Valence bonds for a Heisenberg magnet on a hexagon

Site i has spin sᵢ and spin vector Sᵢ (ħ = 1). Enclose the lowest level E₀ of total spin 0, for
  (a) H = S₁·S₂ + 2S₁·S₆ + S₂·S₃ + 2S₃·S₄ + 2S₄·S₅ + 2S₅·S₆, with all spins 1/2
  (b) H = S₁·S₂ + 3S₁·S₆ + 3S₂·S₃ + S₃·S₄ + 3S₄·S₅ + S₅·S₆, with all spins 1/2
  (c) H = 3S₁·S₂ + 4S₁·S₆ + 4S₂·S₃ + 3S₃·S₄ + 4S₄·S₅ + 3S₅·S₆, with all spins 1/2

Bounds, including those on percentages, are rounded outwards (lower ones down, upper ones up). Percentages come from the rounded numbers as printed.

(a) Let (i j) be the singlet ↑ᵢ↓ⱼ − ↓ᵢ↑ⱼ. A basis is a = (1 2)(3 4)(5 6), b = (1 6)(2 3)(4 5), c = (1 2)(3 6)(4 5), d = (1 4)(2 3)(5 6), e = (1 6)(2 5)(3 4). The operator Tᵢⱼ = ½ − 2Sᵢ·Sⱼ is 1 minus the swap, and crossed bonds reduce by (1 3)(2 4) = (1 2)(3 4) + (1 4)(2 3). It turns a, b, c, d, e into
  T₁₂: 2a, −c, 2c, −a, −a
  T₁₆: −e, 2b, −b, −b, 2e
  T₂₃: −d, 2b, −b, 2d, −b
  T₃₄: 2a, −e, −a, −a, 2e
  T₄₅: −c, 2b, 2c, −b, −b
  T₅₆: 2a, −d, −a, 2d, −a
Here H = 5/2 + K/2 with K = −T₁₂ − 2T₁₆ − T₂₃ − 2T₃₄ − 2T₄₅ − 2T₅₆, and
  Ka = −10a + 2c + d + 2e
  Kb = −10b + c + 2d + 2e
  Kc = 4a + 3b − 6c
  Kd = 3a + 4b − 6d
  Ke = 3a + 3b − 8e

The characteristic polynomial is x⁵ + 40x⁴ + 598x³ + 4136x² + 12985x + 14160 = (x² + 16x + 59)(x³ + 24x² + 155x + 240). At x = −14.39 − u, x³ + 24x² + 155x + 240 is −(u³ + 19.17u² + 85.4963u + 0.487…), which has no zero for u ≥ 0, and at x = −14.38 it has the other sign, about 0.37. The factor x² + 16x + 59 first vanishes at −8 − √5 ≈ −10.24. So the lowest root lies between −14.39 and −14.38. Hence −4.695 ≤ E₀ ≤ −4.69. The best single pairing, (1 2)(3 4)(5 6), has −15/4, so resonance supplies between 20% and 21% of E₀.

(b) Here H = 3 + K/2 with K = −T₁₂ − 3T₁₆ − 3T₂₃ − T₃₄ − 3T₄₅ − T₅₆, and
  Ka = −6a + 3c + 3d + 3e
  Kb = −18b + c + d + e
  Kc = 2a + 6b − 8c
  Kd = 2a + 6b − 8d
  Ke = 2a + 6b − 8e

The characteristic polynomial is x⁵ + 48x⁴ + 840x³ + 6704x² + 23808x + 27648 = (x + 8)²(x³ + 32x² + 264x + 432). At x = −19.73 − u, x³ + 32x² + 264x + 432 is −(u³ + 27.19u² + 169.0987u + 0.341…), and at x = −19.72 it is about 1.35. The factor x + 8 vanishes at −8. So the lowest root lies between −19.73 and −19.72. Hence −6.865 ≤ E₀ ≤ −6.86. The best single pairing, (1 6)(2 3)(4 5), has −27/4, so resonance supplies between 1.6% and 1.7% of E₀.

(c) Here H = 21/4 + K/2 with K = −3T₁₂ − 4T₁₆ − 4T₂₃ − 3T₃₄ − 4T₄₅ − 3T₅₆, and
  Ka = −18a + 4c + 4d + 4e
  Kb = −24b + 3c + 3d + 3e
  Kc = 6a + 8b − 14c
  Kd = 6a + 8b − 14d
  Ke = 6a + 8b − 14e

The characteristic polynomial is x⁵ + 84x⁴ + 2640x³ + 38528x² + 256368x + 592704 = (x + 14)²(x³ + 56x² + 876x + 3024). At x = −30.61 − u, x³ + 56x² + 876x + 3024 is −(u³ + 35.83u² + 258.5963u + 0.638…), and at x = −30.6 it is 1.944. The factor x + 14 vanishes at −14. So the lowest root lies between −30.61 and −30.6. Hence −10.055 ≤ E₀ ≤ −10.05. The best single pairing, (1 6)(2 3)(4 5), has −9, so resonance supplies between 10% and 11% of E₀.